Testing the harmonic approximation for a sech-type well in two-dimensional hyperbolic space

(a) A particle in two-dimensional hyperbolic space of curvature −1 has H = −∇² + V with V = 2 sech²r − 20 sech⁶r (ħ²/2m = 1), where r is the distance from a fixed point. E₀ is its lowest energy. Let C be the estimate of E₀ from the harmonic approximation at the minimum of V. Prove or refute the claim E₀ ≥ C.
(b) As in (a), with V = 2 sech²r − 60 sech⁶r.

Bounds are rounded outwards (lower ones down, upper ones up), and in the proof C is rounded towards E₀. Gaps and percentages come from the rounded numbers as printed.

(a) The ground state has no node, so work among radial states. Here ∇²ψ = ψ″ + ψ′ coth r, with weight sinh r. Put y = sech²r ∈ (0, 1], so that y′ = −2y tanh r, tanh²r = 1 − y and V = 2y − 20y³.

V is least at r = 0, where V ≈ −18 + 58r², a 2-dimensional oscillator. So C = −18 + 2√58 > −2.769.

The state ψ = (sech r)^a has ⟨yⁿ⁺¹⟩/⟨yⁿ⟩ = (2a + 2n − 1)/(2a + 2n + 1), and kinetic energy 2a²/(2a + 1). So ⟨H⟩ = 2a²/(2a + 1) + 2(2a − 1)/(2a + 1) − 20(2a − 1)/(2a + 5), which has a minimum near a = 5.03, and a = 5 gives E₀ ≤ 50/11 + 18/11 − 12 = −64/11 < −5.818. That is less than C, so the claim is false.

A valid lower bound. For real W(r), integrating ‖ψ′ + Wψ‖² by parts gives H = A†A + U, with A = d/dr + W and U = V + div W − W², where div W = W′ + W coth r. As A†A ≥ 0, E₀ ≥ inf U, and a number lies under U if the difference can be written with no negative term. With W = (a + by) tanh r, U = a − a² + (a² − 2ab + a − b + 2)y + (2ab − b² + 3b)y² + (b² − 20)y³, and inf U is largest near a = 2.31 and b = 3.72. For W = (58/25 + 93y/25) tanh r,
  div W = 58/25 − 7y/5 + 279y²/25 and W² = 3364/625 + 7424y/625 − 2139y²/625 − 8649y³/625
  U = −1914/625 − 7049y/625 + 9114y²/625 − 3851y³/625
  U + 593/100 = (y − 2/3)²(128069/20625 − 3851y/625) + (1083/6875)(y − 283/342)² ≥ 0
so E₀ ≥ −593/100 = −5.93.

So −5.930 ≤ E₀ ≤ −5.818, a gap of 1.8% of the binding energy (6.13 below the continuum at 1/4). Numerically (uncertified) E₀ ≈ −5.8779. On the same scale the lower bound misses it by 0.85%, and the upper by 0.98%. C ≈ −2.7685 lies above the numerical E₀ by 51% of that scale.

(b) Put y = sech²r ∈ (0, 1], so that y′ = −2y tanh r, tanh²r = 1 − y and V = 2y − 60y³.

V is least at r = 0, where V ≈ −58 + 178r², a 2-dimensional oscillator. So C = −58 + 2√178 > −31.317.

The state ψ = (sech r)^a has ⟨yⁿ⁺¹⟩/⟨yⁿ⟩ = (2a + 2n − 1)/(2a + 2n + 1), and kinetic energy 2a²/(2a + 1). So ⟨H⟩ = 2a²/(2a + 1) + 2(2a − 1)/(2a + 1) − 60(2a − 1)/(2a + 5), which has a minimum near a = 10.8, and a = 11 gives E₀ ≤ 242/23 + 42/23 − 140/3 = −2368/69 < −34.318. That is less than C, so the claim is false.

A valid lower bound. With W = ay tanh r, U = (2 − a)y + (3a − a²)y² + (a² − 60)y³, and inf U is largest near a = 11.8. For W = 12y tanh r,
  div W = 36y² − 12y and W² = 144y² − 144y³
  U = −10y − 108y² + 84y³
  U + 141/4 = 141/4 − 10y − 108y² + 84y³ = (y − 9/10)²(599/15 + 84y) + (49/15)(y − 33/35)² ≥ 0
so E₀ ≥ −141/4 = −35.25.

So −35.250 ≤ E₀ ≤ −34.318, a gap of 3.9% of the zero-point energy (23.6). Numerically (uncertified) E₀ ≈ −34.3566. On the same scale the lower bound misses it by 3.8%, and the upper by 0.16%. C ≈ −31.3167 lies above the numerical E₀ by 13% of that scale.